Ranking 5 shapes of H₅⁴⁺

Shape I: Sites 1–5 are fixed at (0,1,1), (1,0,1), (1,1,0), (1,2,1) and (2,1,1), in units of 1.6/√2.
Shape II: Sites 1–5 are fixed in the xy plane at (0,1), (1,0), (2,1), (4,1) and (6,1), with x in units of 0.8 and y in units of 0.8√3.
Shape III: Sites 1–5 are fixed at (0,1,1), (1,0,1), (2,0,0), (2,1,1) and (3,2,1), in units of 1.6/√2.
Shape IV: Sites 1–5 are fixed at (0,0,0), (0,0,2), (1,0,1), (1,2,1) and (2,1,1), in units of 1.6/√2.
Shape V: Sites 1–5 are fixed at (0,1,0), (1,0,1), (1,2,1), (2,1,0) and (3,2,1), in units of 1.6/√3.
Each site holds a proton. An electron in ℝ³ has H = −½Δ − Σ Zᵢ/rᵢ in atomic units, Zᵢ being the 5 charges and rᵢ its distances to them. How do I, II, III, IV and V rank by the ground energy E, and by E + U with the nuclear repulsion U?

Bounds are rounded outwards (lower ones down, upper ones up). Differences and the percentage come from the printed bounds.

First, each one's point group, its repulsion, and the upper bound from an atomic orbital exp(−Zᵢrᵢ) on the best site:
I (C₄v): U = 8/1.6 + 2/√5.12 is in [5.883883, 5.883884]. Site 3 feels the potential 4/1.6 ≈ 2.50, and gives E ≤ −2.73.
II (Cs): U = 5/1.6 + 1/√7.68 + 2/3.2 + 1/√17.92 + 1/4.8 is in [4.555405, 4.555406]. Site 3 feels the potential 3/1.6 + 1/3.2 ≈ 2.19, and gives E ≤ −2.48.
III (C₁): U = 5/1.6 + 1/√5.12 + 2/√7.68 + 1/3.2 + 1/√12.8 is in [4.880638, 4.880639]. Site 4 feels the potential 3/1.6 + 1/2.26 ≈ 2.32, and gives E ≤ −2.60.
IV (Cs): U = 4/1.6 + 2/√5.12 + 4/√7.68 is in [4.827259, 4.827260]. Site 3 feels the potential 3/1.6 + 1/2.26 ≈ 2.32, and gives E ≤ −2.60.
V (C₁): U = 5/1.6 + 3/√(10.24/3) + 1/√(20.48/3) + 1/√(28.16/3) is in [5.457926, 5.457927]. Site 4 feels the potential 3/1.6 + 1/1.85 ≈ 2.42, and gives E ≤ −2.67.

By Lieb's monotonicity theorem, E can't fall if none of the 10 distances shrinks.
E(I) ≤ E(II): going from one to the other stretches R₁₄ from 1.6 to 3.2, R₁₅ from 2.26 to 4.8, R₂₄ from 2.26 to 2.77, R₂₅ from 1.6 to 4.23 and R₃₅ from 1.6 to 3.2.
E(I) ≤ E(III): sending I's sites 1–5 to III's 1, 2, 3, 5, 4 stretches R₁₃ from 1.6 to 2.77, R₁₄ from 1.6 to 3.58, R₂₄ from 2.26 to 3.2 and R₃₄ from 1.6 to 2.77.
E(I) ≤ E(IV): going from one to the other stretches R₁₂ from 1.6 to 2.26, R₁₄ from 1.6 to 2.77, R₁₅ from 2.26 to 2.77, R₂₄ from 2.26 to 2.77, R₂₅ from 1.6 to 2.77 and R₃₄ from 1.6 to 2.26.

Write E = −k²/2. Relative to −½Δ + k²/2, each k/rᵢ has the eigenvalue 1/n on the nth shell of Sturmians (hydrogen orbitals with exponent k) about its site. Raising these to 1/(N+1) past shell N can only strengthen the attraction, and dropping them only weaken it, so finite matrices enclose E (Birman–Schwinger). The table has these enclosures, and how many of the 10 pairs they order.
N | I | II | III | IV | V | by E | by E+U | time
2 | [−3.51, −2.55] | [−3.22, −1.91] | [−3.27, −2.07] | [−3.21, −2.03] | [−3.40, −2.36] | 0 | 0 | 50 ms
4 | [−3.343, −3.294] | [−2.79, −2.51] | [−2.95, −2.79] | [−2.893, −2.795] | [−3.176, −3.099] | 8 | 7 | 80 ms
6 | [−3.330, −3.312] | [−2.733, −2.667] | [−2.920, −2.891] | [−2.874, −2.849] | [−3.160, −3.139] | 10 | 9 | 0.2 s
9 | [−3.3255, −3.3192] | [−2.721, −2.706] | [−2.9132, −2.9042] | [−2.8673, −2.8591] | [−3.1550, −3.1480] | 10 | 9 | 2.6 s

N = 9 leaves open III/IV in E + U. The ground state is invariant under its point group, and the same shells give a floor ρ under the second invariant level. So an invariant Gaussian trial function with variance σ² has Temple's E ≥ ⟨H⟩ − σ²/(ρ − ⟨H⟩).
III: 565 functions (9.2 s) give E ≤ ⟨H⟩ ≤ −2.9099122 and σ² ≤ 5.29×10⁻⁵; with ρ = −2.24, E(III) ≥ −2.9099122 − 5.29×10⁻⁵/0.6699122 ≥ −2.909992.
IV: 359 functions (6.5 s) give E ≤ ⟨H⟩ ≤ −2.8642199 and σ² ≤ 4.26×10⁻⁵; with ρ = −2.27, E(IV) ≥ −2.8642199 − 4.26×10⁻⁵/0.5942199 ≥ −2.864292.

With the best bounds above, the differences in E are V − I in [0.164, 0.178], III − V in [0.2380, 0.2451], IV − III in [0.04562, 0.04578] and II − IV in [0.143, 0.159]. So I < V < III < IV < II. The widest enclosure is 2.5% of the least difference between I and II, 0.5982. The differences in E + U are IV − II in [0.113, 0.129], III − IV in [0.00760, 0.00776], V − III in [0.3321, 0.3393] and I − V in [0.248, 0.262]. So II < IV < III < V < I.